Ground-state bootstrap of a Kerr oscillator and one linear mode with one- and two-photon driving

Bosonic modes a and b have, with no cut-off on the number of quanta,
  H = a†²a² + a†a − 2(a†² + a²) + 2b†b + 0.5(b† + b) − 0.25(a†b†a + a†ab).
Bound its lowest eigenvalue E₀ on both sides.

Bounds, including derived ones, are rounded outwards (lower ones down, upper ones up). Widths and growth factors come from the printed numbers, and keep two significant digits.

Means are taken in a ground state, averaged over a → −a and complex conjugation, so they are real. The equations of motion are
  [a, H] = 2a†a² − 0.25b†a − 0.25ab − 4a† + a
  [b, H] = −0.25a†a + 2b + 0.5
Stationarity, ⟨[O, H]⟩ = 0, gives
  O = b: −0.25⟨a†a⟩ + 2⟨b⟩ + 0.5 = 0
  O = a²: 4⟨a†a³⟩ − 0.5⟨a²b⟩ − 0.5⟨b†a²⟩ + 4⟨a²⟩ − 8⟨a†a⟩ − 4 = 0
  O = b²: −0.5⟨a†ab⟩ + 4⟨b²⟩ + ⟨b⟩ = 0
  O = a†ab: −0.25⟨a†²a²⟩ + 4⟨a²b⟩ − 4⟨b†a²⟩ + 2⟨a†ab⟩ + 0.25⟨a†a⟩ = 0
No operator lowers the ground energy, so ⟨O†[H, O]⟩ ≥ 0:
  O = a: −2⟨a†²a²⟩ + 0.5⟨a†ab⟩ + 4⟨a²⟩ − ⟨a†a⟩ ≥ 0
  O = a†: 2⟨a†²a²⟩ − 0.5⟨a†ab⟩ − 4⟨a²⟩ + 5⟨a†a⟩ − 0.5⟨b⟩ + 1 ≥ 0
  O = b: 0.25⟨a†ab⟩ − 2⟨b†b⟩ − 0.5⟨b⟩ ≥ 0
  O = b†: −0.25⟨a†ab⟩ + 2⟨b†b⟩ + 0.5⟨b⟩ + 2 ≥ 0
  O = a†a: 8⟨a²⟩ ≥ 0
  O = a†b: 2⟨a†²b†a²b⟩ + 0.25⟨a†²a²b⟩ − 0.5⟨a†b†ab²⟩ − 4⟨b†a²b⟩ + 3⟨a†b†ab⟩ − 0.5⟨b†b²⟩ − ⟨b†b⟩ − 0.5⟨b⟩ ≥ 0

For a short certificate, H equals −2.76 + Σ v†Gv, where the positive pivots of G's Gaussian elimination show that it is a sum of squares:
  v = (a², b, a†a, b†, a†², 1), G = [0.96203, 0, 0.0121, −0.0886, 0, −1.48; 0, 1.99018, −0.249, 0, 0.0886, 0.363; 0.0121, −0.249, 0.0333, −0.001, −0.0121, −0.06449; −0.0886, 0, −0.001, 0.00982, 0, 0.137; 0, 0.0886, −0.0121, 0, 0.00467, 0.0152; −1.48, 0.363, −0.06449, 0.137, 0.0152, 2.37084], pivots ≈ 0.96, 2.0, 0.0020, 0.0017, 2.1×10⁻⁴, 0.020
    v†Gv = a†²a² − 0.25(a†b†a + a†ab) − 1.489(a†² + a²) − 0.077a†a + 2b†b + 0.5(b† + b) + 2.39
  v = (a, a†), G = [0.707, −0.511; −0.511, 0.37], pivots ≈ 0.71, 6.6×10⁻⁴
    v†Gv = −0.511(a†² + a²) + 1.077a†a + 0.37
So E₀ ≥ −2.76.

By themselves, squares O†O with O above weight 2 add nothing, since their leading terms can't cancel. They count in the rows that impose both ⟨O†O⟩ ≥ 0 and ⟨O†[H, O]⟩ ≥ 0. The weights are 1 for a and 2 for b. The table has the least and greatest ⟨H⟩ that the constraints allow, for all O up to a weight, from exactly checked semidefinite duals. The width between them is relative to 0.236, the best upper bound's gain over the best coherent state, whose energy is about −2.258.

constraints | free moments | lower | upper | width | seconds
squares only | 11 | −2.730 | none | — | 0.01
both, weight 2 | 8 | −2.730 | −1.727 | 4.3 | 0.05
both, weight 3 | 21 | −2.730 | −1.727 | 4.3 | 0.4
both, weight 4 | 32 | −2.4935957 | −2.49344 | 6.6×10⁻⁴ | 0.3
both, weight 5 | 58 | −2.493590562 | −2.49359043 | 5.6×10⁻⁷ | 3

A trial state with 30 oscillator states a mode gives E₀ ≤ −2.493590552. With constraints left out at weight 4, each bound's distance from the opposite end of the best interval, [−2.493590562, −2.493590552], grows by the factor in brackets:

restriction | lower | upper
O above weight 2 only annihilates | −2.730 (×46000) | −1.727 (×5100)
O above weight 2 has at most one creation operator | −2.49410 (×99) | −2.454 (×260)
no O above weight 2 mixes modes | −2.4981 (×880) | −2.356 (×910)
⟨O†[H, O]⟩ ≥ 0 only to weight 3, stationarity kept | −2.49404 (×87) | −2.434 (×400)
⟨O†O⟩ only to weight 3 | −2.493638 (×9.2) | −2.396 (×650)

With ⟨H⟩ at most the trial state's energy, the constraints bound other means, beside uncertified values.

mean of | certified at weight 4 | an optimum with squares only
a†a | [1.13347, 1.13349] | 1.09
b†b | [0.01404, 0.01406] | 0.026
a†²a² | [1.98706, 1.98708] | 2.30
a†² + a² | [2.78178, 2.78180] | 3.03
a†b†ab | [0.003791, 0.003792] | not fixed

The best coherent state, rounded to a = 1.2 and b = −0.1, gives E₀ ≤ −2.254. On the Fock states |0, 0⟩, |0, 1⟩, |2, 0⟩, |4, 0⟩, |6, 0⟩,
  H = [0, 0.5, −2√2, 0, 0; 0.5, 2, 0, 0, 0; −2√2, 0, 4, −4√3, 0; 0, 0, −4√3, 16, −2√30; 0, 0, 0, −2√30, 36],
and the vector (1, −0.11, 0.85, 0.38, 0.11) gives E₀ ≤ −2.458. The ratio ⟨a†²a²⟩/⟨a†a⟩² is in [1.5465, 1.5467], so the quanta are bunched. The variance of i(a† − a) is in [0.4851, 0.4852], below the vacuum's 1. The covariance of a†a and b†b is negative, in [−0.01215, −0.01212].